Weighted clusters for the spin-1 bilinear-biquadratic model on a partly triangle-decorated martini lattice, J = (0.8, 1, 0.3), b = −0.5

Spins 1 sit on the infinite martini lattice with an extra site joined to both ends of each bond of one kind. Its 2D cell has seven sites (A1 to A3, B, C1 to C3), and B(0,−1) is B shifted by (0,−1) cells. Each cell's twelve bonds form three symmetry classes:
class 1, J₁ = 0.8: A1–A2, A1–A3, A2–A3 (original bonds, making triangles)
class 2, J₂ = 1: A1–C1, A1–C2, A2–C1, A2–C3, A3–C2, A3–C3 (making hexagons)
class 3, J₃ = 0.3: A1–B(0,−1), A2–B, A3–B(−1,0) (original bonds, making three-arm stars)
H = Σ J [Sᵢ·Sⱼ + b (Sᵢ·Sⱼ)²] counts each bond once, with b = −0.5 and ħ = 1. Bound the ground-state energy per site, e.

Bounds are rounded outwards (lower ones down, upper ones up). Unless stated otherwise, gaps and percentages come from the printed numbers.

Let c₁, c₂, c₃ be the means of ⟨S·S⟩ over each class and q₁, q₂, q₃ those of ⟨(S·S)²⟩ over each class. Then e = (12/35)c₁ + (6/7)c₂ + (9/70)c₃ − (6/35)q₁ − (3/7)q₂ − (9/140)q₃. One bond has S·S = −2, −1, 1 at total spin 0, 1, 2, with levels −3.2, −1.2, 0.4 in class 1; −4, −1.5, 0.5 in class 2; −1.2, −0.45, 0.15 in class 3. Term by term, e ≥ −(3/7) × 3.2 − (6/7) × 4 − (3/7) × 1.2 > −5.3143.

Any state bounds e from above. These repeat a unit along the given cell vectors, perhaps with commuting or disjoint gates on top, so that interval arithmetic can evaluate them on the infinite lattice.
optimized unit | repeated by | e ≤
14 unentangled spins | (1,0) (1,−2) | −1.8222
two 7-site clusters | (1,0) (1,−2) | −2.4745
three 7-site clusters joined by three 3-site gates | (1,1) (1,−2) | −2.4875

For Anderson's cluster bound, spread one cell's total couplings, 2.4 for c₁, 6 for c₂, 0.9 for c₃, −1.2 for q₁, −3 for q₂ and −0.45 for q₃, over the matching terms in a cluster, to make an operator W. Averaged over its symmetry copies, ⟨W⟩ = 7e in the ground state, so e ≥ λ/7 for its lowest eigenvalue λ. The weights can be tuned, and other terms added with weights that cancel over equivalent places, since neither changes that average. These are five of 30 clusters tried with tuned weights, each the best trade-off of bound and simplicity in its size range, except IV, picked as a weaker contrast:
I, a class-2 bond with three of its four neighbours: A1, C1, A2, C2, B(0,−1)
II, A1 with its five neighbours: A1, B(0,−1), A2, A3, C1, C2
III, A1 with four of its five neighbours and three further sites: A1, A2, A3, C3, C1, C2, B, B(−1,0)
IV, a class-1 bond with four of its six neighbours and two further sites: A1, A2, C2, C3, B, B(0,−1), A3(1,0), A3(1,−1)
V, a class-1 triangle with its six neighbours: A1, A2, A3, C1, C2, C3, B, B(−1,0), B(0,−1)

The table has certified lower bounds on e, with the number of free weights in brackets. The gap is from a row's best bound to the best trial state's energy, relative to 1.6018, that state's depth below the infinite-temperature energy −31/35.
cluster | sites | bonds by class | equal weights | tuned weights | added pair terms | added four-site terms | gap | seconds
I | 5 | 1+3+1 | −2.9019 | −2.5876 (4) | −2.5834 (6) | −2.5831 (7) | 6.0% | 0.1
II | 6 | 3+4+1 | −2.8641 | −2.5418 (4) | none free | −2.5410 (5) | 3.3% | 0.2
III | 8 | 3+6+2 | −2.5186 | −2.4986 (6) | −2.4957 (14) | −2.4952 (57) | 0.48% | 4
IV | 8 | 1+2+4 | −4.1019 | −3.9124 (2) | none free | none free | 89% | 0.5
V | 9 | 3+6+3 | −2.4950 | none free | none free | not run | 0.47% | 0.5
The 6 sites of II beat the 8 of IV by 1.3714.

Number the sites of III from 1 to 8. Each row's terms share its weight evenly.
for | terms | equal weight | mean in a ground state of that W | tuned weight
c₁ | 1–2, 1–3 | 1.6 | 0.316 | 2.01
c₁ | 2–3 | 0.8 | 0.388 | 0.39
c₂ | 1–5, 1–6 | 2 | −1.204 | 1.55
c₂ | 2–4, 3–4 | 2 | −1.148 | 2.74
c₂ | 2–5, 3–6 | 2 | −1.034 | 1.71
c₃ | 2–7, 3–8 | 0.9 | −0.931 | 0.9
q₁ | 1–2, 1–3 | −0.8 | 1.411 | −0.02
q₁ | 2–3 | −0.4 | 1.359 | −1.18
q₂ | 1–5, 1–6 | −1 | 2.875 | −0.05
q₂ | 2–4, 3–4 | −1 | 2.701 | −1.38
q₂ | 2–5, 3–6 | −1 | 2.593 | −1.57
q₃ | 2–7, 3–8 | −0.45 | 2.212 | −0.45
Equal weights let c₂ be −1.204 on 1–5 but −1.034 on the equivalent 2–5. Tuning gives these two terms the weights 0.78 and 0.86, and both means become −1.153 in a mixture of the tuned W's lowest states. For total Sᶻ = 0, 1, 2, 3, 4, W's lowest levels are −17.4899, −17.4899, −17.4899, −17.4878, −17.2522, and no other sector goes below the least of them. With these rounded weights, interval Cholesky factorization proves W ≥ −17.4899, so e ≥ −2.4986.

That optimum still tells apart operators that the lattice makes equivalent. Added terms equalize the sets (a) and (b) in turn, each the best of up to four tried, using two of the eight further free weights.
set | added terms | mean just before its turn | weight
(a) | S·S on 1–4 | −0.437 | −0.25
(a) | S·S on 2–6, 3–5 | −0.371 | 0.25
(b) | (S·S)² on 1–7, 1–8 | 1.757 | 0.12
(b) | (S·S)² on 2–8, 3–7 | 1.628 | −0.12
The twelve earlier weights are now 1.34, 1.06, 1.44, 3, 1.56, 0.9, −0.5, −0.7, 0.04, −1.4, −1.64, −0.45. With this rounding, W ≥ −17.4773, so e ≥ −2.4968, a gain of 0.0018. With unrounded weights, the two steps bring 42% and 58% of the gain. The table's −2.4957 comes from a separate certificate, with all 14 free weights tuned to seven decimals.

The best lower bound is the table's entry for V with equal weights, whose certificate isn't printed. So −2.4950 ≤ e ≤ −2.4875, which is 0.6653 to 0.6728 below the unentangled state's −1.8222.
uncertified mean | optimum of cluster V | best trial state | difference × coefficient in e
c₁ | 0.3667 | 0.3713 | 0.0016
c₂ | −1.1488 | −1.1532 | −0.0038
c₃ | −0.6710 | −0.5548 | 0.0149
q₁ | 1.4003 | 1.4095 | −0.0016
q₂ | 2.7718 | 2.8019 | −0.0129
q₃ | 1.8938 | 1.7527 | 0.0091
The last column adds up to 0.0073, which differs from cluster V's gap of 0.0075 owing to rounding.

Retuning cluster III, without added terms, at other values of b gives these bounds, beside some of its uncertified means:
b | e ≥ | q₁ | q₂ | q₃
−1.1 | −4.3970 | 1.65 | 2.81 | 1.77
−0.9 | −3.7587 | 1.59 | 2.81 | 1.80
−0.7 | −3.1247 | 1.51 | 2.80 | 1.85
−0.3 | −1.8894 | 1.23 | 2.67 | 2.07
−0.1 | −1.3251 | 1.10 | 2.28 | 2.19
0.3 | −0.4732 | 1.31 | 1.34 | 1.64
Used as a trial state at another b, the original ground state has energy e + ((12/35)q₁ + (6/7)q₂ + (9/70)q₃)(b + 0.5), which can't be below that row's bound. Since e ≤ −2.4875, b = −0.3 gives (12/35)q₁ + (6/7)q₂ + (9/70)q₃ ≥ (−1.8894 + 2.4875)/0.2 ≥ 2.990 and b = −0.9 gives (12/35)q₁ + (6/7)q₂ + (9/70)q₃ ≤ (−3.7587 + 2.4875)/(−0.4) ≤ 3.178.